Six quantum particles joined as a network of 11 bonds: bounds from springs

Six distinguishable particles of mass 1 move in the three-dimensional continuum at zero total momentum. They are bonded along 13, 15, 16, 24, 25, 26, 34, 35, 36, 45, 56, and H = Σpᵢ²/2mᵢ + Σ_bonds v(r), with ħ = 1. Bound the ground-state energy E for v = −1/√r and v = r⁴.

Bounds are rounded outwards (lower ones down, upper ones up), and the constants in their formulas in the safe direction. Percentages come from the printed numbers.

If the kinetic energy is at least Σap², with each p conjugate to its bond, then E is at least the sum of the lowest levels e(a) of ap² + v. The naive split divides each particle's 1/2m equally among its bonds. Any springs kr²/2 on the bonds give a split that wastes nothing: if their ground state has ⟨r²⟩ = (3/2)D on a bond, then a = kD²/2 and p = Σₗ⟨rₗ·r⟩pₗ/⟨r²⟩ (optimized Hall–Post). In the tables D, a and e are rounded down in turn, and sums count each bond of a row. For k = 1 the normal modes' z = ω² solve (z − 6)(z² − 7z + 11)(z² − 9z + 19) = 0, and are 2.38, 3.38, 4.62, 5.62, 6, so Σω = ΣD ≈ 10.35.
bonds | naive a | D | a
13, 16 | 1/6 + 1/8 = 7/24 | 0.960675 | 0.461448
15 | 1/6 + 1/10 = 4/15 | 0.935208 | 0.437307
24 | 1/6 + 1/6 = 1/3 | 1.020171 | 0.520374
25, 45 | 1/6 + 1/10 = 4/15 | 0.932347 | 0.434635
26, 34 | 1/6 + 1/8 = 7/24 | 0.984970 | 0.485082
35, 56 | 1/8 + 1/10 = 9/40 | 0.864266 | 0.373477
36 | 1/8 + 1/8 = 1/4 | 0.911165 | 0.415110

For v = −1/√r, scaling gives e(a) ≥ −0.438042/a^(1/3). The best springs obey k ∝ 1/D^(5/4), solved by iteration (0.05 s) and rounded.
bond | naive e | e at k = 1 | tuned k | D | a | e
13 (×2) | −0.6606 | −0.56686 | 0.84 | 1.0326 | 0.4478 | −0.57257
15 | −0.6806 | −0.57711 | 0.88 | 0.9953 | 0.4358 | −0.57777
24 | −0.6318 | −0.54460 | 0.73 | 1.1535 | 0.4856 | −0.55731
25 (×2) | −0.6806 | −0.57829 | 0.86 | 1.0139 | 0.4420 | −0.57506
26 (×2) | −0.6606 | −0.55750 | 0.8 | 1.0797 | 0.4663 | −0.56489
35 (×2) | −0.7203 | −0.60827 | 1 | 0.9000 | 0.4050 | −0.59206
36 | −0.6954 | −0.58722 | 0.92 | 0.9606 | 0.4244 | −0.58290
Summing over bonds gives E ≥ −7.4520 (naive), −6.33077 (k = 1) and −6.32714 (tuned k). Parabolas α + 0.058 kr²/2 that touch v lie above it, so envelope theory gives Σα + (3/2)Σω ≤ −8.6786 + 14.4127 × √0.058, and E ≤ −5.2075. A Gaussian with variances sD has ⟨H⟩ ≤ 3.6032/s − 9.4334/s^(1/4), so E ≤ −6.1428 at s = 1.76. Write it as exp(−ρ²/4s). Any function of this hyperradius ρ sees at most −0.96086∇² − 18.169/√ρ in 15 dimensions, the operator that reproduces those terms, so E ≤ −6.1830. A sum of 50 Gaussians reaches −6.2348 (12 s).
Thus −6.32714 ≤ E ≤ −6.2348. Relative to the best upper bound, the three splits fall short by 20%, 1.5% and 1.5%, and the envelope misses by 16%. Tuning the springs closes 4% of the gap left at k = 1.

For v = r⁴, scaling gives e(a) ≥ 3.79967 a^(2/3). The best springs obey k ∝ D, solved by iteration (0.04 s) and rounded.
bond | naive e | e at k = 1 | tuned k | D | a | e
13 (×2) | 1.671 | 2.26896 | 0.96 | 0.987332 | 0.467915 | 2.29011
15 | 1.574 | 2.18912 | 0.94 | 0.966668 | 0.439190 | 2.19540
24 | 1.826 | 2.45823 | 1 | 1.032838 | 0.533377 | 2.49901
25 (×2) | 1.574 | 2.18019 | 0.93 | 0.960413 | 0.428912 | 2.16101
26 (×2) | 1.671 | 2.34579 | 0.98 | 1.006233 | 0.496127 | 2.38126
35 (×2) | 1.405 | 1.97055 | 0.88 | 0.902970 | 0.358756 | 1.91842
36 | 1.507 | 2.11440 | 0.92 | 0.944957 | 0.410754 | 2.09958
Summing over bonds gives E ≥ 17.549 (naive), 24.29273 (k = 1) and 24.29559 (tuned k). Parabolas α + 3.37 kr²/2 that touch v lie below it, so envelope theory gives Σα + (3/2)Σω ≥ −6.937 + 15.081 × √3.37, and E ≥ 20.748. A Gaussian with variances sD has ⟨H⟩ ≤ 3.7704/s + 155.17 s², so E ≤ 24.602 at s = 0.23. Functions of its hyperradius see at most −1.0055∇² + 0.60851 ρ⁴ in 15 dimensions, so E ≤ 24.508. A sum of 50 Gaussians reaches 24.417 (2.7 s).
Thus 24.29559 ≤ E ≤ 24.417. Relative to the best upper bound, the three splits fall short by 28%, 0.51% and 0.50%, and the envelope misses by 15%. Tuning the springs closes 2% of the gap left at k = 1.